Glauber dynamics of the Ising model with mixed couplings on the anisotropic honeycomb lattice

Every site of the anisotropic honeycomb lattice (each site has 2 zigzag bonds and 1 vertical bond) has a spin + or −. A configuration's weight has a factor 1/2 per zigzag bond with equal spins and 2 per vertical bond with equal spins. At rate 1 each site is redrawn given the rest. Bound the generator's least nonzero decay rate Δ, for all large periodic systems whose sides are multiples of 6 cells.

All bounds and ranges are rounded outwards (lower limits down, upper ones up). The percentage width comes from the printed bounds.

Dobrushin's bound. A one-site difference between two coupled copies heals at rate 1. It spreads to a neighbour no faster than its influence, the total variation by which it changes that neighbour's law. So Δ ≥ 1 − Σ influence. Throughout, outside neighbours are treated as independent, even if shared or adjacent, which only adds cases. A site's law, as one neighbour (the partner) changes, with one row for each value of its odds:
other neighbours | odds +:− without the partner | P(+) if the partner is +, − | influence
zigzag bond:
zigzag +, vertical + | 1:1 | 1/3, 2/3 | 1/3
zigzag +, vertical − | 1:4 | 1/9, 1/3 | 2/9
zigzag −, vertical + | 4:1 | 2/3, 8/9 | 2/9
vertical bond:
zigzag ++ | 1:4 | 1/3, 1/9 | 2/9
zigzag +− | 1:1 | 2/3, 1/3 | 1/3
zigzag −− | 4:1 | 8/9, 2/3 | 2/9
Here 1 − (2·1/3 + 1·1/3) is 0, so it fails.

Pairs. Minus the generator is a sum H of projectors hₓ = 1 − (conditional average over site x), which commute unless adjacent, so H² ≥ H + Σ{h,h′} over bonds. Also {h,h′} ≥ −c(h + h′), with c the two sites' maximal correlation given the rest. The largest distinct values:
bond | their odds without each other | joint weights | c²
zigzag | 1:1, 1:1 | [[1,2], [2,1]] | 3²/(3·3·3·3) = 1/9
vertical | 1:1, 1:1 | [[2,1], [1,2]] | 3²/(3·3·3·3) = 1/9
So the largest c on each bond equals the largest influence, and this gains nothing on Dobrushin.

The coefficient of h may depend on the other sites, which h leaves alone. An exact check shows {h,h′} + ah + a′h′ ≥ 0 with these a, listed by the site's odds without its partner, for partner +, −:
zigzag bond: 1:1 → 0.334, 0.334; 1:4 → 0.293, 0.211; 4:1 → 0.211, 0.293
vertical bond: 1:4 → 0.211, 0.293; 4:1 → 0.293, 0.211; 1:1 → 0.334, 0.334
Over its bonds, a site's a add up to 2·0.334 + 0.211 = 0.879 amid zigzag ++, vertical +; 2·0.293 + 0.293 = 0.879 amid zigzag ++, vertical −; 0.334 + 0.211 + 0.334 = 0.879 amid zigzag +−, vertical +; 0.334 + 0.211 + 0.334 = 0.879 amid zigzag +−, vertical −; 2·0.293 + 0.293 = 0.879 amid zigzag −−, vertical +; 2·0.334 + 0.211 = 0.879 amid zigzag −−, vertical −. The largest possible sum is 0.879, so Δ ≥ 0.121.

Clusters. A semidefinite program shares the products in H² among the bonds and the connected sets of k sites, so that each set's Σb{h,h′} + Σah is ≥ 0 for every boundary. Then Δ ≥ 1 − Σa, summed over the sets that contain a site.
k | shapes | boundary cases | Δ ≥ (each a constant) | Δ ≥ (each a depends on the neighbours) | unknowns in the latter | seconds
2 | 2 | 12 | none | 0.122 | 12 | 0.02
3 | 2 | 42 | 0.0955 | 0.153 | 49 | 0.07
4 | 5 | 129 | 0.139 | 0.159 | 122 | 1
5 | 8 | 456 | 0.151 | 0.166 | 323 | 26
Without the positive products of non-neighbours, k = 5 gives 0.149.

Upper bound. Δ ≤ ⟨H²⟩/⟨H⟩ for any test function. Take Σεₓuₓ, with u = 1, −1 on +, − and ε changing sign across zigzag bonds only. With dₓ = hₓuₓ, the ratio is 1 + 2Σ_bonds Re(ε*ε′)⟨dd′⟩/Σ_sites |ε|²⟨d²⟩. Each average lies between its extremes over all boundary conditions of a surrounding patch:
patch | ⟨d²⟩ | ⟨dd′⟩ zigzag | ⟨dd′⟩ vertical | Δ ≤
6 sites (0.01 s) | 0.614 to 0.78 | 0.155 to 0.228 | −0.228 to −0.155 | 0.404
10 sites (0.01 s) | 0.662 to 0.747 | 0.17 to 0.215 | −0.215 to −0.17 | 0.318
14 sites (0.03 s) | 0.686 to 0.731 | 0.182 to 0.206 | −0.206 to −0.182 | 0.254
20 sites (0.6 s) | 0.702 to 0.725 | 0.187 to 0.199 | −0.199 to −0.188 | 0.225
Per cell, the last is 1 + (−4·0.187 − 2·0.188)/(2·0.725). So 0.166 ≤ Δ ≤ 0.225, a width of 26% of the upper bound.